Two qubits, and one mode with transverse coupling

With Pauli matrices X, Y, Z and an untruncated oscillator a, in units of a's quantum,
H = 1.5(Z₁ + Z₂) + a†a + (0.5X₁ + 0.25X₂)(a + a†).
Bound the ground energy E from below, by sums of squares and by constraints on the ground state's moments.

Bounds are rounded outwards (lower ones down, upper ones up). Gaps and percentages come from the printed numbers.

H is real and commutes with Z₁Z₂(−1)^(a†a). A Ritz state with up to 6 quanta gives E ≤ −3.08524109, which is S ≈ 0.0852 below the uncoupled level at −3.000. Dropping the square A†A with A = 0.5X₁ + 0.25X₂ + a leaves −0.3125 + 1.5(Z₁ + Z₂) − 0.25X₁X₂, so E ≥ −3.3229, a gap of 2.8 S.

Any other squares A†A may be dropped too, if what remains acts on the qubits alone. Letting A combine a, a† and qubit operators of the same symmetry gives −3.0872, closing 99% of that gap. Further terms in A, the best pair first, with the runners-up in brackets:
X₁X₂a and X₁X₂a†: −3.0852493, 99.997% closed (in their place, the pair with Z₁a would reach about −3.0853317 and that with Z₁Z₂a −3.0853523).

Pruned and rounded, such a certificate is H = R + Σ Qᵢⱼvᵢ†vⱼ, with Q positive semidefinite and given by its lower triangle:
v = (X₁, iY₁, X₂, iY₂, a, a†),
Q = [0.688; −0.644, 0.62; 0.212, −0.197, 0.36; −0.205, 0.199, −0.352, 0.35; 0.317, −0.185, 0.158, −0.096, 0.935; 0.183, −0.185, 0.092, −0.096, 0, 0.065].
Expanding reproduces H's terms with oscillators, here up to adjoints:
X₁a: 0.317 + 0.183 = 0.5
X₂a: 0.158 + 0.092 = 0.25
a†a: 0.935 + 0.065 = 1
iY₁a: 0.185 − 0.185 = 0
iY₂a: 0.096 − 0.096 = 0
What remains is R = −2.083 + 0.212Z₁ + 0.796Z₂ − 0.424X₁X₂ − 0.398Y₁Y₂, whose lowest eigenvalue gives E ≥ −3.092. This short version closes 97% of the first gap.

Allowing every A that is linear in the oscillator is the same as minimizing ⟨H⟩ over moments of degree 2 with all ⟨A†A⟩ ≥ 0, and gives −3.08524113. An eigenstate also has ⟨[H, O]⟩ = 0.
A ground state has ⟨O†[H, O]⟩ ≥ 0 as well, since O cannot lower its energy. One case limits the fourth moment:
O = a²: ⟨X₁a†²a + 0.5X₂a†²a + 2a†²a²⟩ ≤ 0.

In the table O runs over the products whose commutator fits the degree, and ⟨Oᵢ†[H, Oⱼ]⟩ is a positive matrix.
constraints | moments | lower bound | gap/S | time
degree 2: squares | 27 | −3.08524113 | 4.7e-7 | 10 ms
and [H, O] | 27 | −3.08524112 | 3.5e-7 | 20 ms
and O†[H, O] | 27 | −3.08524112 | 3.5e-7 | 40 ms
degree 4: squares alone | 65 | −3.08524113 | 4.7e-7 | 20 ms
and O†[H, O] for O = a² | 65 | −3.08524113 | 4.7e-7 | 30 ms
and [H, O] | 65 | −3.08524112 | 3.5e-7 | 30 ms
and O†[H, O] | 65 | −3.08524112 | 3.5e-7 | 70 ms
Squares of degree 4 alone gain nothing, as their quartic terms cannot cancel. The solver's residuals are bounded with the ground state's ‖aᵏψ‖ ≤ 0.75ᵏ, which follows from taking those powers for O. Maximizing ⟨H⟩ under the last row's constraints gives E ≤ −3.0852411 with no trial state, which beats the Ritz bound that the gaps are taken from.

With ⟨H⟩ held below the Ritz bound, the sixth row encloses these moments of the equal mixture of ground states:
moment | first row's optimum (uncertified) | proved
⟨Z₁⟩ | −0.964 | [−0.9636, −0.9635]
⟨Z₂⟩ | −0.990 | [−0.9897, −0.9896]
⟨X₁a⟩ | −0.147 | [−0.1470, −0.1469]
⟨X₂a⟩ | −0.080 | [−0.0798, −0.0797]
⟨a²⟩ | 0.093 | [0.0934, 0.0935]
⟨a†a⟩ | 0.031 | [0.0314, 0.0315]